E⊗e Jahn–Teller model with split frequencies: lowest level of a sector

A doublet (σz = ±1, σ₊ = σ₋† = |↑⟩⟨↓|) couples to the two circular components a and b of an untruncated vibration. In units of a's quantum,
H = a†a + 0.75b†b + 0.8(aσ₊ + a†σ₋) + 0.8(b†σ₊ + bσ₋).
Enclose the lowest energy E among the states that H connects to |0,1,↓⟩ (no quanta in a, one in b).

Bounds are rounded outwards (lower ones down, upper ones up). Gaps, misses and percentage errors come from the printed numbers.

aσ₊ annihilates |0,1,↓⟩, and b†σ₊ and a†σ₋ alternately generate |0,1,↓⟩, |0,2,↑⟩, |1,2,↓⟩, |1,3,↑⟩, |2,3,↓⟩, …. In this chain d(n) = ⟨n|H|n⟩ and β(n) = ⟨n−1|H|n⟩², counting sites from 0.
|j,j+1,↓⟩: d(2j) = 1.75j + 0.75, β(2j) = 0.64j.
|j,j+2,↑⟩: d(2j+1) = j + 0.75(j+2) = 1.75j + 1.5, β(2j+1) = 0.64(j+2).
Thus d = 0.75, 1.5, 2.5, 3.25, 4.25, 5, 6, 6.75, … and β = 0, 1.28, 0.64, 1.92, 1.28, 2.56, 1.92, 3.2, ….

For any weight q > 0, a link can lower the energy by at most qψ(n)² + (β/q)ψ(n−1)², by a completed square. So H ≥ diag R, with R(n) = d(n) − q(n) − β(n+1)/q(n+1) and q(0) = 0. The weights q(2j) = 1.6j and q(2j+1) = 0.64(j+2) give
R(2j) = 1.75j + 0.75 − 1.6j − 1 = 0.15j − 0.25,
R(2j+1) = 1.75j + 1.5 − 0.64(j+2) − 0.4 = 1.11j − 0.18.
So R = −0.25, −0.18, −0.1, 0.93, 0.05, … and E ≥ R(0) = −0.25.

Now keep sites 0 to 5 exact. For the tail, q(2j) = 1.6j and q(2j+1) = j+2 give
R(2j) = 1.75j + 0.75 − 1.6j − 0.64 = 0.15j + 0.11,
R(2j+1) = 1.75j + 1.5 − (j+2) − 0.4 = 0.75j − 0.9.
Beyond site 5, R(n) ≥ R(6) = 0.56 ≥ x = −0.184, so there the pivots of H − x, eliminated inwards by p(n) = d(n) − x − β(n+1)/p(n+1), are at least q(n). From q(6) = 4.8, rounding down:
p(5): 5.184 − 1.92/4.8 → 4.784
p(4): 4.434 − 2.56/4.784 → 3.898
p(3): 3.434 − 1.28/3.898 → 3.105
p(2): 2.684 − 1.92/3.105 → 2.065
p(1): 1.684 − 0.64/2.065 → 1.374
p(0): 0.934 − 1.28/1.374 → 0.002
All are positive, so E ≥ −0.184. The state ψ = (50, −41, 16, −7, 2, −1) has Σψ² = 4491 and Σdψ² = 1875 + 2521.5 + 640 + 159.25 + 17 + 5 = 5217.75, and the links subtract 2(2050√1.28 + 656√0.64 + 112√1.92 + 14√1.28 + 2√2.56) ≥ 6036.6, so ⟨H⟩ ≤ (5217.75 − 6036.6)/4491 ≤ −0.182.

The coupling lowers the level by S = d(0) − E ≈ 0.933. Each row is a separate certificate, whose pivots keep more digits than the worked ones.
last site kept | lower (pivots) | upper (chain cut there) | gap/S | time
1 | −0.22 | −0.06 | 0.17 | 3 ms
2 | −0.184 | −0.155 | 0.031 | 2 ms
3 | −0.1835 | −0.1793 | 0.0045 | 3 ms
5 | −0.182590 | −0.182551 | 4.2e-5 | 3 ms
6 | −0.1825842 | −0.1825804 | 4.1e-6 | 4 ms
8 | −0.182583200 | −0.182583186 | 1.5e-8 | 4 ms

The bound −0.25 misses by 7.2% of S, of which 72% is ⟨R⟩ − R(0) and 28% the dropped squares. Uncertified, ⟨a†a⟩ ≈ 0.0700, ⟨b†b⟩ ≈ 1.46 and ⟨σz⟩ ≈ −0.224.

Second-order perturbation theory about site 0 gives 0.75 − 1.28/0.75 ≈ −0.957, which is too low by 83% of S. Fourth order adds (1.28/0.75²)(1.28/0.75 − 0.64/1.75) ≈ 3.051, and the sum, 2.094, is too high by 244% of S.

With the couplings scaled by λ, new round weights, and the miss and S taken from each row's upper bound:
λ | bound from the least R | E | its miss/S
0.25 | 0.65000 | [0.65300, 0.65301] | 3.1%
0.5 | 0.4000 | [0.4265, 0.4266] | 8.2%
1.5 | −1.050 | [−0.907, −0.906] | 8.7%
2 | −2.100 | [−1.735, −1.734] | 15%
3 | −4.500 | [−3.761, −3.760] | 16%